Rotating before bounding: the Majorana–Hubbard model on a graph of eight sites and eight bonds

The γᵢ are Hermitian, with γᵢγⱼ + γⱼγᵢ = 2δᵢⱼ, and act on 16 states, of both fermion parities. A string is a Hermitian product such as iγ₁γ₂, and squares to 1. Enclose the lowest eigenvalue E₀ of
  (a) H = −iγ₁γ₂ + iγ₂γ₃ − iγ₃γ₄ − iγ₄γ₅ − iγ₄γ₆ + iγ₅γ₇ + iγ₆γ₇ − iγ₇γ₈ − 2γ₄γ₅γ₆γ₇
  (b) H = 3iγ₁γ₂ + 2iγ₂γ₃ + iγ₃γ₄ + 2iγ₄γ₅ + 2iγ₄γ₆ + iγ₅γ₇ + iγ₆γ₇ + 2iγ₇γ₈ − 2γ₄γ₅γ₆γ₇

Bounds, including intermediate ones, are rounded outwards (lower ones down, upper ones up). Percentages come from the rounded numbers as printed.

(a) A sum Σ aP of mutually anticommuting strings squares to Σ a², so it is at least −√(Σ a²). Splitting the terms into such groups,
  −iγ₁γ₂ + iγ₂γ₃ ≥ −√(1 + 1) = −√2
  −iγ₃γ₄ − iγ₄γ₅ − iγ₄γ₆ ≥ −√(1 + 1 + 1) = −√3
  iγ₅γ₇ + iγ₆γ₇ ≥ −√(1 + 1) = −√2
  −2γ₄γ₅γ₆γ₇ − iγ₇γ₈ ≥ −√(4 + 1) = −√5
and E₀ ≥ −2√2 − √3 − √5 ≥ −6.7966.

A unitary U = exp(iθG/2) keeps the spectrum but changes this bound, so G and θ can be chosen to improve it. A string P that anticommutes with G becomes U†PU = cP + i·sPG, where c = cos θ and s = sin θ. G = iγ₄γ₇ with c = 0.6, s = 0.8 sends
  −iγ₃γ₄ → −(3i/5)γ₃γ₄ + (4i/5)γ₃γ₇, −iγ₄γ₅ → −(3i/5)γ₄γ₅ − (4i/5)γ₅γ₇, −iγ₄γ₆ → −(3i/5)γ₄γ₆ − (4i/5)γ₆γ₇, iγ₅γ₇ → (3i/5)γ₅γ₇ − (4i/5)γ₄γ₅, iγ₆γ₇ → (3i/5)γ₆γ₇ − (4i/5)γ₄γ₆, −iγ₇γ₈ → −(3i/5)γ₇γ₈ − (4i/5)γ₄γ₈
and gives H′ = −iγ₁γ₂ + iγ₂γ₃ − (3i/5)γ₃γ₄ + (4i/5)γ₃γ₇ − (7i/5)γ₄γ₅ − (i/5)γ₅γ₇ − (7i/5)γ₄γ₆ − (i/5)γ₆γ₇ − (3i/5)γ₇γ₈ − (4i/5)γ₄γ₈ − 2γ₄γ₅γ₆γ₇.
G = γ₄γ₅γ₆γ₈ with c = 0.96, s = −0.28 sends
  −(3i/5)γ₃γ₄ → −(72i/125)γ₃γ₄ − 0.168γ₃γ₅γ₆γ₈, −(i/5)γ₅γ₇ → −(24i/125)γ₅γ₇ − 0.056γ₄γ₆γ₇γ₈, −(i/5)γ₆γ₇ → −(24i/125)γ₆γ₇ + 0.056γ₄γ₅γ₇γ₈, −(3i/5)γ₇γ₈ → −(72i/125)γ₇γ₈ − 0.168γ₄γ₅γ₆γ₇, −2γ₄γ₅γ₆γ₇ → −1.92γ₄γ₅γ₆γ₇ + (14i/25)γ₇γ₈
and gives H″ = −iγ₁γ₂ + iγ₂γ₃ − (72i/125)γ₃γ₄ − 0.168γ₃γ₅γ₆γ₈ + (4i/5)γ₃γ₇ − (7i/5)γ₄γ₅ − (24i/125)γ₅γ₇ − 0.056γ₄γ₆γ₇γ₈ − (7i/5)γ₄γ₆ − (24i/125)γ₆γ₇ + 0.056γ₄γ₅γ₇γ₈ − (2i/125)γ₇γ₈ − 2.088γ₄γ₅γ₆γ₇ − (4i/5)γ₄γ₈.

Grouping again,
  −iγ₁γ₂ + iγ₂γ₃ ≥ −1.415
  −(72i/125)γ₃γ₄ + (4i/5)γ₃γ₇ − 2.088γ₄γ₅γ₆γ₇ + 0.056γ₄γ₅γ₇γ₈ − 0.056γ₄γ₆γ₇γ₈ ≥ −2.311
  −(7i/5)γ₄γ₅ − (7i/5)γ₄γ₆ − (4i/5)γ₄γ₈ − 0.168γ₃γ₅γ₆γ₈ ≥ −2.143
  −(24i/125)γ₅γ₇ − (24i/125)γ₆γ₇ − (2i/125)γ₇γ₈ ≥ −0.272
so E₀ ≥ −6.141.

For an upper bound, use the original H and start from the uniform mixture with iγ₁γ₂ = iγ₄γ₅ = 1, iγ₆γ₇ = −1. Apply U in turn for
  G = iγ₁γ₃, c₁ = 21/29, s₁ = 20/29
  G = iγ₆γ₈, c₂ = 24/25, s₂ = 7/25
  G = γ₃γ₅γ₆γ₇, c₃ = 24/25, s₃ = 7/25
Only products of the fixed strings have nonzero means in the starting state, so ⟨iγ₁γ₂⟩ = c₁ = 21/29, ⟨iγ₂γ₃⟩ = −s₁c₃ = −96/145, ⟨iγ₃γ₄⟩ = c₂s₃ = 168/625, ⟨iγ₄γ₅⟩ = c₃ = 24/25, ⟨iγ₄γ₆⟩ = ⟨iγ₅γ₇⟩ = 0, ⟨iγ₆γ₇⟩ = −c₂ = −24/25, ⟨iγ₇γ₈⟩ = s₂c₃ = 168/625, ⟨γ₄γ₅γ₆γ₇⟩ = c₂c₃ = 576/625. This gives ⟨H⟩ = −21/29 − 96/145 − 168/625 − 24/25 − 24/25 − 168/625 − 2·(576/625) ≤ −5.6870.

Hence −6.141 ≤ E₀ ≤ −5.6870, a gap of 8.0% of the trial energy's depth below the spectrum's mean (at 0). Numerically (uncertified) E₀ ≈ −5.7563, so the lower bound has 85% of the slack.

(b) Grouping the terms,
  3iγ₁γ₂ + 2iγ₂γ₃ ≥ −√(9 + 4) = −√13
  iγ₃γ₄ + 2iγ₄γ₅ + 2iγ₄γ₆ ≥ −√(1 + 4 + 4) = −3
  iγ₅γ₇ + iγ₆γ₇ ≥ −√(1 + 1) = −√2
  −2γ₄γ₅γ₆γ₇ + 2iγ₇γ₈ ≥ −√(4 + 4) = −2√2
and E₀ ≥ −3 − 3√2 − √13 ≥ −10.8482.

G = iγ₄γ₇ with c = 0.6, s = 0.8 sends
  iγ₃γ₄ → (3i/5)γ₃γ₄ − (4i/5)γ₃γ₇, 2iγ₄γ₅ → (6i/5)γ₄γ₅ + (8i/5)γ₅γ₇, 2iγ₄γ₆ → (6i/5)γ₄γ₆ + (8i/5)γ₆γ₇, iγ₅γ₇ → (3i/5)γ₅γ₇ − (4i/5)γ₄γ₅, iγ₆γ₇ → (3i/5)γ₆γ₇ − (4i/5)γ₄γ₆, 2iγ₇γ₈ → (6i/5)γ₇γ₈ + (8i/5)γ₄γ₈
and gives H′ = 3iγ₁γ₂ + 2iγ₂γ₃ + (3i/5)γ₃γ₄ − (4i/5)γ₃γ₇ + (2i/5)γ₄γ₅ + (11i/5)γ₅γ₇ + (2i/5)γ₄γ₆ + (11i/5)γ₆γ₇ + (6i/5)γ₇γ₈ + (8i/5)γ₄γ₈ − 2γ₄γ₅γ₆γ₇.
G = iγ₄γ₇ with c = 0.96, s = 0.28 sends
  (3i/5)γ₃γ₄ → (72i/125)γ₃γ₄ − (21i/125)γ₃γ₇, −(4i/5)γ₃γ₇ → −(96i/125)γ₃γ₇ − (28i/125)γ₃γ₄, (2i/5)γ₄γ₅ → (48i/125)γ₄γ₅ + (14i/125)γ₅γ₇, (11i/5)γ₅γ₇ → (264i/125)γ₅γ₇ − (77i/125)γ₄γ₅, (2i/5)γ₄γ₆ → (48i/125)γ₄γ₆ + (14i/125)γ₆γ₇, (11i/5)γ₆γ₇ → (264i/125)γ₆γ₇ − (77i/125)γ₄γ₆, (6i/5)γ₇γ₈ → (144i/125)γ₇γ₈ + (42i/125)γ₄γ₈, (8i/5)γ₄γ₈ → (192i/125)γ₄γ₈ − (56i/125)γ₇γ₈
and gives H″ = 3iγ₁γ₂ + 2iγ₂γ₃ + (44i/125)γ₃γ₄ − (117i/125)γ₃γ₇ − (29i/125)γ₄γ₅ + (278i/125)γ₅γ₇ − (29i/125)γ₄γ₆ + (278i/125)γ₆γ₇ + (88i/125)γ₇γ₈ + (234i/125)γ₄γ₈ − 2γ₄γ₅γ₆γ₇.

Grouping again,
  3iγ₁γ₂ + 2iγ₂γ₃ ≥ −3.606
  (44i/125)γ₃γ₄ − 2γ₄γ₅γ₆γ₇ + (234i/125)γ₄γ₈ ≥ −2.762
  −(29i/125)γ₄γ₅ − (29i/125)γ₄γ₆ ≥ −0.329
  −(117i/125)γ₃γ₇ + (278i/125)γ₅γ₇ + (278i/125)γ₆γ₇ + (88i/125)γ₇γ₈ ≥ −3.357
so E₀ ≥ −10.054.

For an upper bound, use the original H and start from the uniform mixture with iγ₁γ₂ = iγ₄γ₆ = iγ₅γ₇ = −1. Apply U in turn for
  G = iγ₁γ₃, c₁ = 4/5, s₁ = −3/5
  G = γ₄γ₅γ₆γ₈, c₂ = 4/5, s₂ = 3/5
  G = iγ₅γ₆, c₃ = 12/13, s₃ = −5/13
  G = iγ₃γ₆, c₄ = 40/41, s₄ = 9/41
Then ⟨iγ₁γ₂⟩ = −c₁ = −4/5, ⟨iγ₂γ₃⟩ = s₁c₄ = −24/41, ⟨iγ₃γ₄⟩ = −c₃s₄ = −108/533, ⟨iγ₄γ₅⟩ = s₃ = −5/13, ⟨iγ₄γ₆⟩ = −c₃c₄ = −480/533, ⟨iγ₅γ₇⟩ = −c₂c₃ = −48/65, ⟨iγ₆γ₇⟩ = −c₂s₃c₄ = 160/533, ⟨iγ₇γ₈⟩ = −s₂ = −3/5, ⟨γ₄γ₅γ₆γ₇⟩ = c₂c₄ = 32/41. This gives ⟨H⟩ = 3·(−4/5) + 2·(−24/41) − 108/533 + 2·(−5/13) + 2·(−480/533) − 48/65 + 160/533 + 2·(−3/5) − 2·(32/41) ≤ −9.5429.

Hence −10.054 ≤ E₀ ≤ −9.5429, a gap of 5.4% of the trial energy's depth below the spectrum's mean (at 0). Numerically E₀ ≈ −9.6383, so the lower bound has 81% of the slack.